A donor in a prolate valley and a magnetic field

The masses along x, y and z are 1, 1 and 2. In effective atomic units H = ½(p_x + A_x)² + ½(p_y + A_y)² + 0.25p_z² − 1/r, with A = 1.5(−y, x, 0) for a field B = 3. Enclose E, the lowest level with L_z = m = 0 and even parity under z → −z, in the 3D continuum.

Bounds are rounded outwards (lower ones down, upper ones up). Gaps and percentages come from the printed numbers.

Without the attraction the spectrum starts at E₀ = 1.5, the lowest Landau level.

Lowering every inverse mass to 0.5 and dropping the harmonic term leaves a Coulomb level with n = 1, so E ≥ −1/(2·0.5·1²) ≥ −1.000. The kinetic energy contains 0.25(p_x² + p_y² + p_z²) and 0.25(p_x² + p_y²). Each can take part of the charge, as a Coulomb problem in 3 and 2 dimensions with n ≥ 1 and 1/2. Shares in the ratio 0.5 : 0.125 give E ≥ −1/1.25 ≥ −0.800. From above, the trial function e^(−λr) with nℓ = 1s has ⟨H⟩ = (5/12)λ² − λ + 2.25/λ², and λ = 1.9 gives E ≤ 0.228.

To prove E ≥ ε, show that H − ε has no negative eigenvalue. For a share t of the kinetic energy, write H − ε = [t(p² + λ²)/2 − 1/r] + W. The bracket is diagonal in the Sturmians, which are Coulomb functions with the common exponent λ and ⟨1/r⟩ = 1. Its entries are tλn − 1, with n = radial nodes + ℓ + 1, so only the first few are negative. W is a sum of squares ‖Xψ‖². Projecting each Xψ on a few Sturmians can only lower it, and leaves a finite matrix (Bazley–Fox).

Take t = 0.5, λ = 1.65 and ε = 0.069, so that W = 0.25|p_x − ip_y − 1.5i(x − iy)|² + 0.5625(x² + y²) + 0.000375 in this sector, where |X|² means X†X. Drop the last term, which is positive. Let c₁ to c₈ be ψ's coefficients on (nℓ) = 1s, 2s, 3s, 3d, 4s, 4d, 5s, 5d. The bracket is nonnegative on all others, and on these it gives
  −0.175c₁² + 0.65c₂² + 1.475c₃² + 1.475c₄² + 2.3c₅² + 2.3c₆² + 3.125c₇² + 3.125c₈².
Projected on n ≤ 3, the term in |p_x − ip_y − 1.5i(x − iy)|² adds
  0.04339(c₁ − 2.147c₂ + 9.727c₃ − 2.839c₄ − 10.02c₅ + 6.882c₆ + 2.342c₇ − 1.960c₈)²
  + 0.9739(c₂ − 0.7054c₃ + 0.8858c₄ − 0.2222c₅ + 0.07104c₆ + 0.1127c₇ − 0.09428c₈)².
The term in x² + y² adds
  0.2504(c₁ − (3√2/2)c₂ + √3 c₃ − (√6/2)c₄ − (1/2)c₅ + (1/2)c₆)²
  + 0.6261(c₂ − √6 c₃ + (2√3/5)c₄ + (3√2/2)c₅ − (9√2/10)c₆ − (√10/5)c₇ + (√7/5)c₈)².
The sum has the diagonal 0.119, 3.58, 10.6, 3.27, 9.58, 5.44, 3.63, 3.48. Eliminating c₈ down to c₁ gives the pivots 3.48, 3.58, 4.81, 5.09, 2.73, 3.18, 1.59, 0.0043. With no negative pivots, E ≥ 0.069.

Now every square is projected on n ≤ N + 1 and ℓ ≤ max ℓ + 1. The upper bound is Rayleigh–Ritz's on n ≤ N, with its own λ, and both are checked in interval arithmetic.
N | max ℓ | functions | λ | t | lower | upper | gap/binding | seconds, given λ
1 | 0 | 1 | 1.9 | 0.45 | 0.00 | 0.228 | 0.17 | 0.05
2 | 1 | 2 | 3 | 0.23 | 0.086 | 0.153 | 0.049 | 0.07
3 | 2 | 4 | 5 | 0.098 | 0.114 | 0.1392 | 0.018 | 0.09
5 | 4 | 9 | 6 | 0.07 | 0.1262 | 0.13129 | 0.0037 | 0.09
7 | 6 | 16 | 6 | 0.07 | 0.1291 | 0.13088 | 0.0013 | 0.09
10 | 9 | 30 | 6 | 0.07 | 0.13020 | 0.130839 | 4.7e-4 | 0.09
14 | 13 | 56 | 8 | 0.04 | 0.13062 | 0.130834 | 1.6e-4 | 0.1
20 | 17 | 108 | 10 | 0.026 | 0.130771 | 0.1308327 | 4.5e-5 | 0.1
28 | 21 | 198 | 15 | 0.012 | 0.130814 | 0.1308325 | 1.4e-5 | 0.2
40 | 27 | 378 | 20 | 0.0067 | 0.1308272 | 0.1308325 | 3.9e-6 | 0.5
55 | 35 | 684 | 25 | 0.0043 | 0.1308309 | 0.1308325 | 1.2e-6 | 2
The binding energy obeys 1.3691675 ≤ E₀ − E ≤ 1.3691691, and relative gaps use its lower end. The earlier lower bounds fall short of the best upper one by 83% (heaviest mass), 68% (split charge) and 4.5% (the worked projection).

At N = 28 and ε = 0.130814, W = 0.494|p_x − ip_y − 1.5i(x − iy)|² + 0.0135(x² + y²) + 0.244p_z² + 0.001186. Without the term in |p_x − ip_y − 1.5i(x − iy)|², the bound is −6.6; without x² + y², the bound is 0.1245; without p_z², the bound is −0.83.

Keeping only the lowest angular momenta, at N = 28 and the same λ, with t searched afresh:
max ℓ | its weight in ψ at N = 55 (uncertified) | lower | upper
0 | 0.9981 | −0.03 | 0.138
2 | 0.0017 | 0.13067 | 0.13134
4 | 1.2e-4 | 0.130812 | 0.130849
6 | 2.9e-6 | 0.130814 | 0.1308337
8 | 1.8e-7 | 0.130814 | 0.1308326

The best Ritz function's moments (uncertified), with the first trial's in brackets, are ⟨1/r⟩ ≈ 1.83 (1.90), ⟨x² + y²⟩ ≈ 0.464 (0.554), ⟨z²⟩ ≈ 0.250 (0.277), ⟨p_x² + p_y²⟩ ≈ 2.28 (2.41) and ⟨p_z²⟩ ≈ 1.18 (1.20).

Other levels, bounded the same way:
sector | level | lower | upper | level − E ≥ | ≤
m = 0, odd in z | 1 | 1.0173 | 1.0174 | 0.8864 | 0.8866
m = −1, even in z | 1 | 0.7114 | 0.7116 | 0.5805 | 0.5808
m = −1, odd in z | 1 | 1.1201 | 1.1202 | 0.9892 | 0.9894

Varying B:
B | E₀ | binding at least | at most
0.9 | 0.45 | 0.9514 | 0.9516
2.1 | 1.05 | 1.2190 | 1.2191
3 | 1.5 | 1.3691 | 1.3692
4.2 | 2.1 | 1.5341 | 1.5343